Exactly solvable pieces for the spin-1 Heisenberg model on the staggered dimer cubic lattice, J = (3/4, 1/3, 1)

Spins 1 sit on the infinite staggered dimer cubic lattice. Its 3D cell has two sites (A1, A2), and A2(−1,1,1) is A2 shifted by (−1,1,1) cells. Each cell's six bonds form three symmetry classes:
class 1, J₁ = 3/4: A1–A2 (making dimers)
class 2, J₂ = 1/3: A1–A2(−1,1,1) (making dimers)
class 3, J₃ = 1: A1–A2(−1,0,0), A1–A2(0,0,1), A1–A2(−1,1,0), A1–A2(0,1,1) (making sheets)
H = Σ J Sᵢ·Sⱼ counts each bond once, with ħ = 1. Bound the ground-state energy per site, e.

Decimal bounds are rounded outwards (lower ones down, upper ones up). Gaps and percentages come from the printed numbers.

Let cₖ be the mean of ⟨S·S⟩ over class k. The classes have 1/2, 1/2 and 2 bonds per site, so e = (3/8)c₁ + (1/6)c₂ + 2c₃. An operator inequality on a small piece, averaged over its symmetry copies, constrains c₁, c₂ and c₃ in any state. Minimizing e under such constraints gives a lower bound. A piece's sites are numbered as listed, and a sum of spins shares its letter with its quantum number.

Single bonds allow −2 ≤ c₁, c₂, c₃ ≤ 1, so e ≥ −61/12, with the optimum c = (−2, −2, −2).

Stars.
(a) On the five-arm star {A1, A2, A2(−1,0,0), A2(0,0,1), A2(−1,1,0), A2(0,1,1)}, K = S₂+…+S₆ and T = S₁+K give S₁·K = (1/2)T(T+1) − (1/2)K(K+1) − 1, with minimum −6 at (K, T) = (5, 4) (next −5 at (4, 3), then −4 at (3, 2)). Its bonds 1–2 (class 1) and 1–3, 1–4, 1–5, 1–6 (class 3) give c₁ + 4c₃ ≥ −6, which the last optimum's −10 violates.
(b) The five-arm star {A1, A2(−1,0,0), A2(0,0,1), A2(−1,1,0), A2(0,1,1), A2(−1,1,1)} has the levels of (a). Its bonds 1–6 (class 2) and 1–2, 1–3, 1–4, 1–5 (class 3) give c₂ + 4c₃ ≥ −6, which the last optimum's −10 violates.
(c) On the six-arm star {A1, A2, A2(−1,0,0), A2(0,0,1), A2(−1,1,0), A2(0,1,1), A2(−1,1,1)}, K = S₂+…+S₇ and T = S₁+K give S₁·K = (1/2)T(T+1) − (1/2)K(K+1) − 1, with minimum −7 at (K, T) = (6, 5) (next −6 at (5, 4), then −5 at (4, 3)). Its bonds 1–2 (class 1), 1–7 (class 2) and 1–3, 1–4, 1–5, 1–6 (class 3) give c₁ + c₂ + 4c₃ ≥ −7, which the last optimum's −12 violates.
By (a), (b) and (c), e = (1/3)(c₁ + 4c₃) + (1/8)(c₂ + 4c₃) + (1/24)(c₁ + c₂ + 4c₃) ≥ −2 − 3/4 − 7/24 = −73/24, now at c = (−1, −1, −5/4).

Complete multipartite pieces.
(d) On the square {A1, A1(1,0,0), A2, A2(0,1,1)} (opposite corners first), K = S₁+S₂, L = S₃+S₄ and T = K+L give K·L = (1/2)T(T+1) − (1/2)L(L+1) − (1/2)K(K+1), with minimum −6 at (K, L, T) = (2, 2, 0) (next −5 at (2, 2, 1)). Its bonds 1–3 (class 1), 2–4 (class 2) and 1–4, 2–3 (class 3) give c₁ + c₂ + 2c₃ ≥ −6, which the last optimum's −9/2 satisfies.
They gain nothing, as c = (−1, −1, −5/4) still satisfies both inequalities kept for these pieces. The other is 4c₃ ≥ −6, from equal weights on the square {A1, A1(0,1,0), A2(−1,1,0), A2(0,1,1)} (opposite corners first).

Trial states give upper bounds.
Put A2 down and A1 up in every cell. Then 1 of 1, 1 of 1 and 4 of 4 bonds are antiparallel, so c = (−1, −1, −1) and e ≤ −61/24 < −2.5416.
On each antiparallel bond of class 1 or 3, with i up and j down, now apply exp(−2iθ SˣᵢSʸⱼ), and write s = sin θ, u = cos θ. These gates commute, and a partner of spin S shortens a site's mean spin by u^(2S). Summing 2S over a site's partners gives m = 10. With g = uᵐ⁻¹, a gated bond's ⟨S·S⟩ is multiplied by gᵢgⱼ + s(gᵢ + gⱼ), and any other's by u^(2S) for each partner that its ends don't share:
  c₁ = −u¹⁸ − 2su⁹
  c₂ = −u²⁰
  c₃ = −u¹⁸ − 2su⁹
At s = 0.1, c ≈ (−1.1047, −0.9044, −1.1047) and e ≤ −2.7743.

Each row keeps the pieces above it, except in the last column. Gaps run from the exact fractions above to the −2.7743 of the gated state, relative to its magnitude.
pieces added | inequalities kept for these pieces (the strongest for each left side) | e ≥ | gap | e ≥ from these and single bonds
single bonds | 6 | −5.0834 | 83% | −5.0834
stars | 13 | −3.0417 | 9.6% | −3.0417
complete multipartite pieces | 2 | −3.0417 | 9.6% | −3.9167
The last column also rests on:
  for complete multipartite pieces, e = (5/24)c₁ + (1/6)(c₁ + c₂ + 2c₃) + (5/12)(4c₃) ≥ −5/12 − 1 − 5/2 = −47/12
Of the inequalities kept in all rows together, ten aren't printed above, as no bound in the table needs them.

So −3.0417 ≤ e ≤ −2.7743. The gated state leaves slack 0.4765 in (a), 0.6768 in (b) and 0.5721 in (c). Multiplied by 1/3, 1/8 and 1/24, that is 59%, 32% and 9% of the gap of 0.2674. With e ≤ −2.7743, single bonds and the lettered inequalities force c₂ ≥ −1.803; −1.750 ≤ c₃ ≤ −0.893.

Varying J₁ alone also uses:
  4c₃ ≥ −5, from equal weights on the four-arm star {A1, A2(−1,0,0), A2(0,0,1), A2(−1,1,0), A2(0,1,1)}
The bound is then a broken line:
J₁ | optimal c | e ≥
0 to 1 | (−1, −1, −5/4) | −8/3 − (1/2)J₁
1 to 2 | (−2, −1, −1) | −13/6 − J₁